Concavity between exact solutions for a linear rotor in an axial field

(a) A linear rotor has H = L² + V with V = −(15/2) cos θ − (9/4) cos²θ, in units of its rotational constant. E₀ is its lowest energy. Enclose E₀ using nearby potentials whose lowest states are known in closed form.
(b) As in (a), with V = −10 cos θ − 4 cos²θ.

Bounds, including those on roots, are rounded outwards (lower ones down, upper ones up). Gaps and percentages come from the rounded numbers as printed.

(a) The ground state has no node, so work among functions of θ alone. Here ∇²ψ = ψ″ + ψ′ cot θ, with weight sin θ. With c = cos θ ∈ [−1, 1], V = −9c²/4 − 15c/2.

Let λ be the coefficient of c in V, here −15/2. The lowest level E(λ) is a minimum of linear functions, so it is concave. With φ = e^(3c/2),
  Hφ = [(λ + 3)c − 9/4]φ
  H(cφ) = [(λ + 6)c² − c/4 − 3]φ
  H(c²φ) = [(λ + 9)c³ + 15c²/4 − 6c − 2]φ
  H(c³φ) = [(λ + 12)c⁴ + 39c³/4 − 9c² − 6c]φ
At λ = −3N − 3, H keeps polynomials of degree N in c, times φ. The N + 1 eigenfunctions so found have at most N nodes in 0 < θ < π, so they are the lowest.

N = 0, λ = −3: E = −9/4.

N = 1, λ = −6: the matrix [[−9/4, −3], [−3, −1/4]] has the characteristic polynomial E² + 5E/2 − 135/16, with lowest root −5/4 − √10, between −4.4123 and −4.4122.

N = 2, λ = −9: the matrix [[−9/4, −3, −2], [−6, −1/4, −6], [0, −3, 15/4]] has the characteristic polynomial E³ − 5E²/4 − 717E/16 + 3897/64, with lowest root between −6.7397 and −6.7396.

N = 3, λ = −12: the matrix [[−9/4, −3, −2, 0], [−9, −1/4, −6, −6], [0, −6, 15/4, −9], [0, 0, −3, 39/4]] has the characteristic polynomial E⁴ − 11E³ − 693E²/8 + 13869E/16 − 69903/256, with lowest root between −9.1562 and −9.1561.

The chord from N = 1 to 2 lies under the curve, so E₀ ≥ (1/2)(−4.4123) + (1/2)(−6.7397) ≥ −5.576. The chord from N = 3 to 2, continued, lies over it: E₀ ≤ (3/2)(−6.7396) − (1/2)(−9.1562) ≤ −5.5313. The chord from N = 0 to 1, continued, lies over it: E₀ ≤ (3/2)(−4.4122) − (1/2)(−2.25) ≤ −5.4933.

A rough trial state does no better. Take ψ = 1 + 3c + 2c², so that ψ′ = (−4c − 3) sin θ. Averaging over the normalized measure, ⟨cⁿ⁺²⟩/⟨cⁿ⟩ = (n + 1)/(n + 3) and odd moments vanish, so ⟨c²⟩ = 1/3, ⟨c⁴⟩ = 1/5 and ⟨c⁶⟩ = 1/7. Then
  norm = ⟨4c⁴ + 12c³ + 13c² + 6c + 1⟩ = 4/5 + 13/3 + 1 = 92/15
  kinetic = ⟨−16c⁴ − 24c³ + 7c² + 24c + 9⟩ = −16/5 + 7/3 + 9 = 122/15
  potential = ⟨−9c⁶ − 57c⁵ − 477c⁴/4 − 111c³ − 189c²/4 − 15c/2⟩ = −9/7 − 477/20 − 63/4 = −1431/35
and E₀ ≤ (122/15 − 1431/35)/(92/15) = −3439/644 < −5.3400.

So −5.5760 ≤ E₀ ≤ −5.5313, a gap of 1.1% of the zero-point energy (4.19). Numerically (uncertified) E₀ ≈ −5.56195. On the same scale the lower bound misses it by 0.34%, and the upper bounds −5.5313, −5.4933 and −5.3400 by 0.73%, 1.6% and 5.3%.

(b) With c = cos θ ∈ [−1, 1], V = −4c² − 10c.

Let λ be the coefficient of c in V, here −10. With φ = e^(2c),
  Hφ = [(λ + 4)c − 4]φ
  H(cφ) = [(λ + 8)c² − 2c − 4]φ
  H(c²φ) = [(λ + 12)c³ + 2c² − 8c − 2]φ
  H(c³φ) = [(λ + 16)c⁴ + 8c³ − 12c² − 6c]φ
At λ = −4N − 4, H keeps polynomials of degree N in c, times φ.

N = 0, λ = −4: E = −4.

N = 1, λ = −8: the matrix [[−4, −4], [−4, −2]] has the characteristic polynomial E² + 6E − 8, with lowest root −3 − √17, between −7.1232 and −7.1231.

N = 2, λ = −12: the matrix [[−4, −4, −2], [−8, −2, −8], [0, −4, 2]] has the characteristic polynomial E³ + 4E² − 68E − 16, with lowest root between −10.3941 and −10.394.

N = 3, λ = −16: the matrix [[−4, −4, −2, 0], [−12, −2, −8, −6], [0, −8, 2, −12], [0, 0, −4, 8]] has the characteristic polynomial E⁴ − 4E³ − 196E² + 848E + 2560, with lowest root between −13.7521 and −13.752.

The chord from N = 1 to 2 lies under the curve, so E₀ ≥ (1/2)(−7.1232) + (1/2)(−10.3941) ≥ −8.7587. The chord from N = 3 to 2, continued, lies over it: E₀ ≤ (3/2)(−10.394) − (1/2)(−13.7521) ≤ −8.7149. The chord from N = 0 to 1, continued, lies over it: E₀ ≤ (3/2)(−7.1231) − (1/2)(−4) ≤ −8.6846.

A rough trial state does no better. Take ψ = 1 + 5c + 5c², so that ψ′ = (−10c − 5) sin θ. Averaging over the normalized measure, ⟨cⁿ⁺²⟩/⟨cⁿ⟩ = (n + 1)/(n + 3) and odd moments vanish, so ⟨c²⟩ = 1/3, ⟨c⁴⟩ = 1/5 and ⟨c⁶⟩ = 1/7. Then
  norm = ⟨25c⁴ + 50c³ + 35c² + 10c + 1⟩ = 5 + 35/3 + 1 = 53/3
  kinetic = ⟨−100c⁴ − 100c³ + 75c² + 100c + 25⟩ = −20 + 25 + 25 = 30
  potential = ⟨−100c⁶ − 450c⁵ − 640c⁴ − 390c³ − 104c² − 10c⟩ = −100/7 − 128 − 104/3 = −3716/21
and E₀ ≤ (30 − 3716/21)/(53/3) = −3086/371 < −8.3180.

So −8.7587 ≤ E₀ ≤ −8.7149, a gap of 0.83% of the zero-point energy (5.25). Numerically (uncertified) E₀ ≈ −8.74525. On the same scale the lower bound misses it by 0.26%, and the upper bounds −8.7149, −8.6846 and −8.3180 by 0.58%, 1.2% and 8.1%.